Ising network of five spins with a uniform cavity mode

With Pauli matrices X, Y, Z, and no cut-off on the quanta, whose energy is the unit,
H = h + a†a + gV(a + a†), g = 0.4,
h = 0.25(Z₁ + Z₂ + Z₃ + Z₄ + Z₅) − 0.25(Z₁Z₂ + Z₁Z₄ + Z₂Z₃ + Z₂Z₅ + Z₃Z₄ + Z₃Z₅),
V = X₁ + X₂ + X₃ + X₄ + X₅.
Enclose the lowest energy E.

Bounds, which may include a small safety margin, are rounded outwards (lower ones down, upper ones up). Gaps come from the printed numbers.

h has the lowest level −2.750. With |A|² = A†A, dropping |a + gV|² leaves h − 0.16V² ≥ −4.476, where
V² = 5 + 2(X₁X₂ + X₁X₃ + X₁X₄ + X₁X₅ + X₂X₃ + X₂X₄ + X₂X₅ + X₃X₄ + X₃X₅ + X₄X₅).
The bound ignores the commutators
C = [h, V] = 0.5i(Y₁ + Y₂ + Y₃ + Y₄ + Y₅) − 0.5i(Y₁Z₂ + Z₁Y₂ + Y₁Z₄ + Z₁Y₄ + Y₂Z₃ + Z₂Y₃ + Y₂Z₅ + Z₂Y₅ + Y₃Z₄ + Z₃Y₄ + Y₃Z₅ + Z₃Y₅),
D = [V, C] = −Z₁ − Z₂ − Z₃ − Z₄ − Z₅ − 2(Y₁Y₂ − Z₁Z₂ + Y₁Y₄ − Z₁Z₄ + Y₂Y₃ − Z₂Z₃ + Y₂Y₅ − Z₂Z₅ + Y₃Y₄ − Z₃Z₄ + Y₃Y₅ − Z₃Z₅),
C†C = 4.25 − Z₁ − Z₄ − Z₅ − 1.5(Z₂ + Z₃) + 0.5(X₁X₂ + Y₁Y₂ + X₁X₄ + Y₁Y₄ + Z₁Z₅ + X₂X₃ + Z₂Z₃ + X₂X₅ + Z₂Z₅ + X₃X₄ + Y₃Y₄ + X₃X₅ + Z₃Z₅ + Z₄Z₅) + 1.5(Y₁Y₃ + Y₂Y₄) + Z₁Z₃ + Y₁Y₅ + Y₂Y₃ + Z₂Z₄ + Y₂Y₅ + Y₃Y₅ + Y₄Y₅ − 0.5(Y₁Y₂Z₃ + Z₁Y₂Y₃ + Y₁Y₂Z₄ + Y₁Z₂Y₄ + Y₁Y₂Z₅ + Z₁Y₂Y₅ + Y₁Z₃Y₄ + Z₁Y₃Y₄ + Y₁Y₃Z₅ + Y₁Z₃Y₅ + Y₁Z₄Y₅ + Z₁Y₄Y₅ + Y₂Y₃Z₄ + Z₂Y₃Y₄ + Y₂Y₄Z₅ + Z₂Y₄Y₅ + Y₃Y₄Z₅ + Y₃Z₄Y₅) − Y₁Z₂Y₃ − Z₁Y₂Y₄ − Y₁Z₂Y₅ − Y₁Y₃Z₄ − Y₂Z₃Y₄ − Y₂Y₃Z₅ − Y₂Z₃Y₅ − Z₂Y₃Y₅ − Z₃Y₄Y₅ + 0.5(Y₁Y₂Z₃Z₄ + Y₁Z₂Z₃Y₄ + Z₁Y₂Y₃Z₄ + Z₁Z₂Y₃Y₄ + Y₁Z₂Y₃Z₅ + Y₁Z₂Z₃Y₅ + Z₁Y₂Y₃Z₅ + Z₁Y₂Z₃Y₅ + Y₁Y₂Z₄Z₅ + Y₁Z₂Z₄Y₅ + Z₁Y₂Y₄Z₅ + Z₁Z₂Y₄Y₅ + Y₁Y₃Z₄Z₅ + Y₁Z₃Z₄Y₅ + Z₁Y₃Y₄Z₅ + Z₁Z₃Y₄Y₅ + Y₂Y₃Z₄Z₅ + Y₂Z₃Y₄Z₅ + Z₂Y₃Z₄Y₅ + Z₂Z₃Y₄Y₅) + Y₁Z₂Y₃Z₄ + Z₁Y₂Z₃Y₄.

Eigenstates have ⟨[H, Va]⟩ = ⟨(C − V)a − gV²⟩ = 0. Adding cg times this and its adjoint turns the square into |a + g(1 − c)V − gcC|², and leaves h − g²[(1 + c²)V² − c(1 − c)D + c²C†C]. Its lowest level, a lower bound on E for any c, is at least −4.432 at c = 0.03, −4.409 at 0.05, −4.377 at 0.1, −4.381 at 0.15 and −4.418 at 0.2 (near the best of eleven values tried, 20 ms in all). For c = 0.1 the operator is
h − 0.1616V² + 0.0144D − 0.0016C†C.

The adiabatic bound works with the coordinate q = (a + a†)/2 instead. The zero-point energy of an oscillator of frequency κ gives a†a ≥ (1 − κ²)q² − (1 − κ)/2, and what is left can be minimized at each q. The lowest level of h + 0.8qV is concave in q, so it lies above its chords, and its slope is at most 4 in size. At q = 0, ±0.4, …, ±2.4 it is at least −2.751, −3.056, −3.936, −5.219, −6.68, −8.208, −9.765. With κ = 0.05 the worst piece is −0.568 − 3.82q + 0.9975q² − 0.475, at q ≈ 1.915, so E ≥ −4.701. A finer and wider grid gives −4.697 at κ = 0.05, and a coherent state at q = 1.9 gives E ≤ −4.211.

Ritz gives −3.067 with 1 quantum, −3.304 with 2, −3.784 with 4, −4.194 with 8 and −4.2374136 with 16. From below, E ≥ x if every 32×32 pivot Fₙ = h + n − x − (n + 1)g²VFₙ₊₁⁻¹V is positive, where a completed square shows Fₙ ≥ n/2 for large n. With that and Ritz at 30 quanta, E is in [−4.2374197, −4.2374196] (0.1 s). Relative to the shift from h's level (≈ 1.49) the gaps are 16% (square), 9.4% (commutator) and 31% (adiabatic).

uncertified means | h | V² | D | C†C
lowest level at c = 0 | −1.33 | 19.67 | 10.53 | 3.54
at c = 0.1 | −1.06 | 21.26 | 8.43 | 3.50
Ritz state, with ⟨a†a⟩ ≈ 3.6 | −0.59 | 23.15 | 4.30 | 8.56

As g varies, with the lower bounds on the left:
g | square | commutator (c) | adiabatic (κ) | E | coherent state
0.1 | −2.802 | −2.782 (0.25) | −2.786 (0.93) | [−2.770, −2.769] | −2.749
0.2 | −2.979 | −2.894 (0.25) | −2.901 (0.7) | [−2.839, −2.838] | −2.749
0.3 | −3.399 | −3.220 (0.25) | −3.248 (0.2) | [−3.052, −3.051] | −2.798
0.4 | −4.476 | −4.377 (0.1) | −4.697 (0.05) | [−4.238, −4.237] | −4.211
0.6 | −9.132 | −9.115 (0.03) | −9.576 (0.05) | [−9.082, −9.081] | −9.078
0.8 | −16.065 | −16.058 (0.02) | −16.542 (0) | [−16.043, −16.042] | −16.041